Certifying the spin gap of the cation of 2,3-naphthoquinodimethane in the Hubbard model

The neutral parent is C₁₂H₁₀, with the SMILES C=C1C=C2C=CC=CC2=CC1=C. Its 12 carbons, numbered in that order, have one π orbital each, and the 13 bonds are 1–2–…–12, 2–11 and 4–9. The Hamiltonian is H = −t Σ hᵢⱼ + U Σ nᵢ↑nᵢ↓, where hᵢⱼ = Σσ (c†ᵢσ cⱼσ + h.c.) hops along a bond. Here t = 1 and U = 2, so energies are in units of t.

For 11 π electrons in this finite lattice model, E(S) is the lowest energy with total spin S. Which spin lies lowest, and by how much?

Bounds are rounded outwards (lower ones down, upper ones up). Gaps and percentages come from the rounded numbers.

The Hückel levels are ±2.370, ±1.843, ±1.370, ±1.169, ±0.843 and ±0.169, so 11 free electrons leave an open shell, with one in the orbital at −0.169. Atom by atom, the frontier orbital is (0.49, 0.08, −0.39, −0.15, 0.22, 0.19, −0.19, −0.22, 0.15, 0.39, −0.08, −0.49) at −0.169. The table has the first four of the six possible spins.

S | multiplets | free electrons | E(S) ≤ (Lanczos vector)
1/2 | 339,768 | −15.36 | −11.165
3/2 | 283,140 | −14.35 | −10.558
5/2 | 94,380 | −12.34 | −9.054
7/2 | 13,728 | −9.80 | −7.334

The trial states suggest Δ = E(3/2) − E(1/2) ≈ 0.607, but a positive lower bound on Δ needs a lower bound on E(3/2) above −11.165. We minimize ⟨H⟩ over moments for which ⟨A†B⟩ is a positive semidefinite matrix, and verify the dual solution in interval arithmetic. The sector enters as ⟨A†Z⟩ = 0 for Z = Σnᵢ − 11 and the total Sᶻ − S and S⁺, which annihilate a multiplet's top state. Moments are averaged over the symmetry (1↔12, 2↔11, 3↔10, 4↔9, 5↔8, 6↔7). Rung 0 draws A and B from 1, cᵢσ, nᵢ, nᵢ↑nᵢ↓, cᵢ↑cᵢ↓ and the spins Sᵢ, and each later rung adds a family, all together with adjoints, spin-rotated images and i ↔ j.

rung | added | moments | seconds | E(1/2) ≥ | E(3/2) ≥ | Δ ≥ | Δ ≤
0 | – | 468 and 468 | 0.5 | −15.363 | −14.350 | −3.185 | 4.805
1 | nᵢ↓cᵢ↑ on the 12 atoms | 672 and 672 | 0.8 | −11.787 | −11.160 | 0.005 | 1.229
2 | Sᶻᵢcⱼ↑ + S⁻ᵢcⱼ↓ on the 13 bonds | 1523 and 1523 | 5.2 | −11.479 | −10.857 | 0.308 | 0.921
3 | nᵢcⱼ↑ on the 13 bonds | 2863 and 2863 | 39 | −11.444 | −10.811 | 0.354 | 0.886
4 | c†ᵢσ cⱼσ′ and cᵢσ cⱼσ′ on the 13 bonds | 4030 and 4030 | 87 | −11.440 | −10.807 | 0.358 | 0.882

Rung 1 is the first to prove Δ > 0, and the last bracket is 86% as wide as the expected gap. For the other spins, rung 1 without the condition on S⁺ gives E(S) ≥ −9.823 for all S ≥ 5/2. So the ground state is a doublet, and these bounds put every other spin at least 0.358 higher. The differences of each rung's two lower bounds, 0.627, 0.622, 0.633 and 0.633 from rung 1 on, are only estimates. At rung 2, a rotation-invariant mixture with only ⟨S²⟩ ≥ 15/4 has 772 moments and gives E(3/2) ≥ −11.539, a loss of 0.682. Keeping Sᶻ = 3/2 but dropping the condition on S⁺ gives −10.857, with no loss at these digits.

Some uncertified moments at rung 4, beside the symmetry-averaged trial states', are:

moment | S = 1/2, optimum | S = 1/2, trial | S = 3/2, optimum | S = 3/2, trial
⟨Sᶻ₁⟩ | 0.123 | 0.140 | 0.344 | 0.364
⟨Sᶻ₂⟩ | −0.010 | −0.027 | 0.024 | 0.016
⟨Sᶻ₃⟩ | 0.085 | 0.103 | 0.173 | 0.189
⟨Sᶻ₄⟩ | 0.001 | −0.008 | 0.024 | −0.003
⟨Sᶻ₅⟩ | 0.036 | 0.032 | 0.124 | 0.145
⟨Sᶻ₆⟩ | 0.016 | 0.010 | 0.061 | 0.040
⟨h₁₂⟩ | 1.294 | 1.344 | 0.958 | 0.940
⟨h₂₃⟩ | 1.039 | 1.024 | 1.042 | 1.037
⟨h₂,₁₁⟩ | 0.792 | 0.735 | 0.989 | 1.012
⟨h₃₄⟩ | 1.130 | 1.155 | 1.034 | 1.049
⟨h₄₅⟩ | 1.054 | 1.034 | 1.044 | 1.052
⟨h₄₉⟩ | 0.900 | 0.901 | 0.941 | 0.994
⟨h₅₆⟩ | 1.285 | 1.349 | 1.118 | 1.094
⟨h₆₇⟩ | 1.165 | 1.125 | 1.226 | 1.322
electrons per orbital at −1.169 | 1.894 | 1.928 | 1.796 | 1.935
electrons per orbital at −0.843 | 1.803 | 1.899 | 1.176 | 1.010
electrons per orbital at −0.169 | 0.949 | 0.972 | 0.985 | 0.991
electrons per orbital at 0.169 | 0.277 | 0.108 | 0.912 | 0.982
electrons per orbital at 0.843 | 0.072 | 0.073 | 0.142 | 0.062

For other values of U the first rungs give these lower bounds on Δ.

U | E(1/2) ≤ | E(3/2) ≤ | difference | rung 1 | rung 2
1 | −13.064 | −12.282 | 0.782 | 0.579 | 0.677
4 | −8.463 | −8.060 | 0.403 | −0.919 | −0.286
8 | −5.851 | −5.617 | 0.234 | −1.682 | −0.781
16 | −4.154 | −4.031 | 0.123 | −1.940 | −0.919